Closed-form bounds for a 16-site piece of the square lattice in the Hubbard model

The sites, with one orbital each, lie on a square grid:

     1
 2   3   4
 5   6   7   8   9
    10  11      12
    13  14  15  16

The 20 nearest-neighbour bonds are 2–3–4, 5–6–7–8–9, 10–11, 13–14–15–16, 1–3, 2–5, 3–6, 4–7, 6–10, 7–11, 9–12, 10–13, 11–14 and 12–16. The Hamiltonian is H = −t Σ hᵢⱼ + U Σ nᵢ↑nᵢ↓, where hᵢⱼ = Σσ (c†ᵢσ cⱼσ + h.c.) hops along a bond. Here t = 1 and U = 12, so energies are in units of t.

We bracket E₀, the lowest energy of this finite lattice model with 16 electrons, from the bond graph and its spectrum. Working figures are rounded, while bounds come from interval arithmetic.

Bounds are rounded outwards (lower ones down, upper ones up), and working figures to the nearest. Gaps and percentages come from the printed bounds.

The graph is bipartite, with the nine sites 1, 2, 4, 6, 8, 11, 12, 13 and 15 on one sublattice and seven on the other, so by Lieb's theorem the ground state has spin 1. Its adjacency matrix A has two zero eigenvalues, and the others are ±x, where y = x² solves y⁷ − 20y⁶ + 146y⁵ − 502y⁴ + 860y³ − 708y² + 253y − 31 = 0. So x = 2.9167, 2.1182, 1.7355, 1.5023, 1.0181, 0.6614 and 0.5133. Dropping the repulsion gives E₀ ≥ −2Σx ≥ −20.931.

Langer and Mattis's bound splits H − 48 by spin, into two copies of Tσ + 3Σsᵢ(nᵢσ − ½), where Tσ is one spin's hopping and sᵢ = 2nᵢ,−σ − 1 = ±1 is conserved. With s the diagonal matrix of those signs, each is at least −½tr√(A² + 9 − 3(As + sA)). Changing sign on one sublattice reverses only the last term, so by concavity it can be dropped:
E₀ ≥ 48 − tr√(A² + 9) ≈ 48 − 2(4.1842 + 3.6724 + 3.4658 + 3.3551 + 3.1680 + 3.0720 + 3.0436) − 2×3 = −5.9222, and the certified bound is E₀ ≥ −5.923.

Counting closed walks avoids the eigenvalues. From tr A² = 40, Jensen's inequality gives E₀ ≥ 48 − 16√(5/2 + 9) ≥ −6.259. The graph has 20 bonds, 36 two-bond paths, 64 three-bond paths, 15 three-armed stars, four 4-cycles, 19 tailed 4-cycles and three 6-cycles, so tr A⁴ = 2×20 + 4×36 + 8×4 = 216 and tr A⁶ = 2×20 + 12×36 + 6×64 + 12×15 + 48×4 + 12×19 + 12×3 = 1492. The Gauss rule with these moments of y = x² has nodes at the roots of 58y² − 476y + 407, 0.9696 and 7.2373, with weights 12.0932 and 3.9068. It can only overestimate √(y + 9), whose fourth derivative is negative, so E₀ ≥ −5.927, which recovers 99% of the 0.336 that Jensen lost.

For upper bounds, let the two spins fill the negative levels of −A with opposite staggered potentials ±Δ. At Δ = 5.8, with ω = √(x² + Δ²), each eigenvalue ±x contributes −x²/ω to the hopping energy and Δ/ω to the total staggered moment.

x | eigenvalues | ω | x²/ω | Δ/ω
2.9167 | 2 | 6.4921 | 1.3104 | 0.8934
2.1182 | 2 | 6.1747 | 0.7266 | 0.9393
1.7355 | 2 | 6.0541 | 0.4975 | 0.9580
1.5023 | 2 | 5.9914 | 0.3767 | 0.9681
1.0181 | 2 | 5.8887 | 0.1760 | 0.9849
0.6614 | 2 | 5.8376 | 0.0749 | 0.9936
0.5133 | 2 | 5.8227 | 0.0452 | 0.9961
0.0000 | 2 | 5.8000 | 0.0000 | 1.0000

The hopping energy is −6.4146, and the moment per site is m = 0.96668. Each site's double occupancy is (1 − mᵢ²)/4, and uneven moments only lower the total, so this spin-density wave's repulsion is at most 48(1 − m²) ≈ 3.1454, and E₀ ≤ −3.269. A self-consistent unrestricted determinant reaches −3.274, with |n↑ − n↓| = 0.99 (1), 0.97 (2, 4, 5, 8, 9, 12, 13, 15, 16), 0.96 (10, 11, 14) and 0.95 (3, 6, 7) on the sites in brackets.

A product of singlets puts the two-electron ground state on 3–4, 5–6, 7–11, 8–9, 10–13, 12–16 and 14–15 (6 − √40 = −0.32456 each), and leaves one electron on each of sites 1 and 2. The other 13 bonds average to zero, so E₀ ≤ −2.271.

With the unrestricted determinant, −5.923 ≤ E₀ ≤ −3.274, a gap of 81% of that state's binding energy from separate sites. Redoing the closed-form constructions at other U gives:

U | E₀ ≥ | ≤ spin-density wave | ≤ product of singlets | gap to the best of these
0.5 | −19.282 | −18.969 | −12.358 | 1.7%
1 | −17.827 | −17.035 | −10.930 | 4.6%
2 | −15.410 | −13.426 | −8.652 | 15%
4 | −11.967 | −8.661 | −5.798 | 38%
8 | −8.030 | −4.793 | −3.304 | 68%
16 | −4.649 | −2.472 | −1.723 | 88%